Bottom of the lowest band, from local energies, in a rectangular lattice with plane group p2mg

A particle in the infinite continuum has H = −∇² + V, where

V = −1.5 C₁ − C₂
C₁ = cos y
C₂ = sin x sin 2y

The coordinates are the phases bᵢ·r of the cell's reciprocal basis, so ∇² = ∂x² + 2∂y², with energies in units of ħ²b₁²/2m. Reciprocal vectors G = (h, j) have integer entries, and |G|² = h² + 2j². Bound the least energy E₀, which is measured from V's mean.

Bounds are rounded outwards (lower ones down, upper ones up). Percentages come from the printed numbers.

Term by term V ≥ −(1.5×1 + 1×1) = −2.5, and subdividing the cell proves V ≥ v = −2.18. To improve on E₀ ≥ −2.18, write H = (∇ + ∇S)†·(∇ + ∇S) + ε, with S real and periodic. Here ε = V + ∇²S − |∇S|² is the local energy of exp(−S). The first term is nonnegative and annihilates exp(−S), so min ε ≤ E₀ ≤ max ε (Barta).

Build S from C₁ and C₂. Each symmetrized wave C below has −∇²C = tC, so its coefficient in ∇Cᵢ·∇Cⱼ is that in CᵢCⱼ times (tᵢ + tⱼ − t)/2.

wave | t | size at most
C₁ | 2 | 1
C₂ | 9 | 1
C₃ = sin x sin y | 3 | 1
C₄ = cos 2x | 4 | 1
C₅ = cos 2y | 8 | 1
C₆ = sin x sin 3y | 19 | 1
C₇ = cos 4y | 32 | 1
C₈ = cos 2x cos 4y | 36 | 1

C₁² = 1/2 + (1/2) C₅, so |∇C₁|² = 1 − C₅
C₁C₂ = (1/2) C₃ + (1/2) C₆, so ∇C₁·∇C₂ = 2 C₃ − 2 C₆
C₂² = 1/4 − (1/4) C₄ − (1/4) C₇ + (1/4) C₈, so |∇C₂|² = 9/4 − (7/4) C₄ + (7/4) C₇ − (9/4) C₈

For S = s₁C₁ + s₂C₂, ε has mean −s₁² − 2.25 s₂², and its terms include C₁ times −1.5 − 2 s₁ and C₂ times −1 − 9 s₂.

The coefficients −0.75 and −1/9 would make ∇²S cancel V. Tuned for a term-by-term estimate, S = −0.28 C₁ − 0.11 C₂ gives
ε = −0.105625 − 0.94 C₁ − 0.01 C₂ − 0.1232 C₃ + 0.021175 C₄ + 0.0784 C₅ + 0.1232 C₆ − 0.021175 C₇ + 0.027225 C₈.
The waves add up to at most 1.3444 in size, so E₀ ≥ −1.451.

Tuned for the true minimum, S = −0.38 C₁ − 0.1 C₂ gives
ε = −0.1669 − 0.74 C₁ − 0.1 C₂ − 0.152 C₃ + 0.0175 C₄ + 0.1444 C₅ + 0.152 C₆ − 0.0175 C₇ + 0.0225 C₈.
At (π/2, 0), ε ≈ −0.820, and subdivision proves −0.840 ≤ ε ≤ 0.76 everywhere.

Since min ε is concave in S, it can be maximized numerically, and then proved by subdivision. The listed waves join S in order of their terms' sizes in the last ε above. The shortfall is measured from the upper end of −0.501560 ≤ E₀ ≤ −0.501559, which Ritz's method and a Schur complement give in 451 fully symmetric functions (the ground state is positive, so it has that symmetry).

waves in S | rounded coefficients of C₁, C₂ | E₀ ≥ | relative shortfall | time
C₁ and C₂ | −0.38, −0.10 | −0.834 | 66% | 35 ms
+ C₃, C₆ | −0.49, −0.10 | −0.641 | 28% | 43 ms
+ C₄, C₅, C₇, C₈ | −0.61, −0.087 | −0.548 | 9.3% | 63 ms
+ 8 more from the previous row's ε | −0.68, −0.091 | −0.5057 | 0.83% | 0.1 s
+ 16 more from the previous row's ε | −0.68, −0.092 | −0.50173 | 0.034% | 0.4 s

Add one wave to C₁ and C₂ and optimize again. C₃ with a rounded coefficient of −0.13 gives E₀ ≥ −0.657 (removing 53% of the shortfall), C₄ with 0.023 gives −0.780 (16%), C₅ with 0.042 gives −0.777 (17%), C₆ with 0.015 gives −0.716 (35%), C₇ with −0.0016 gives −0.819 (4.5%) and C₈ with 0.0015 gives −0.819 (4.5%).

Second-order perturbation theory gives −1.5²×(1/2)/2 − 1²×(1/4)/9 ≈ −0.5903, which is provably too low, by about 18% of |E₀|.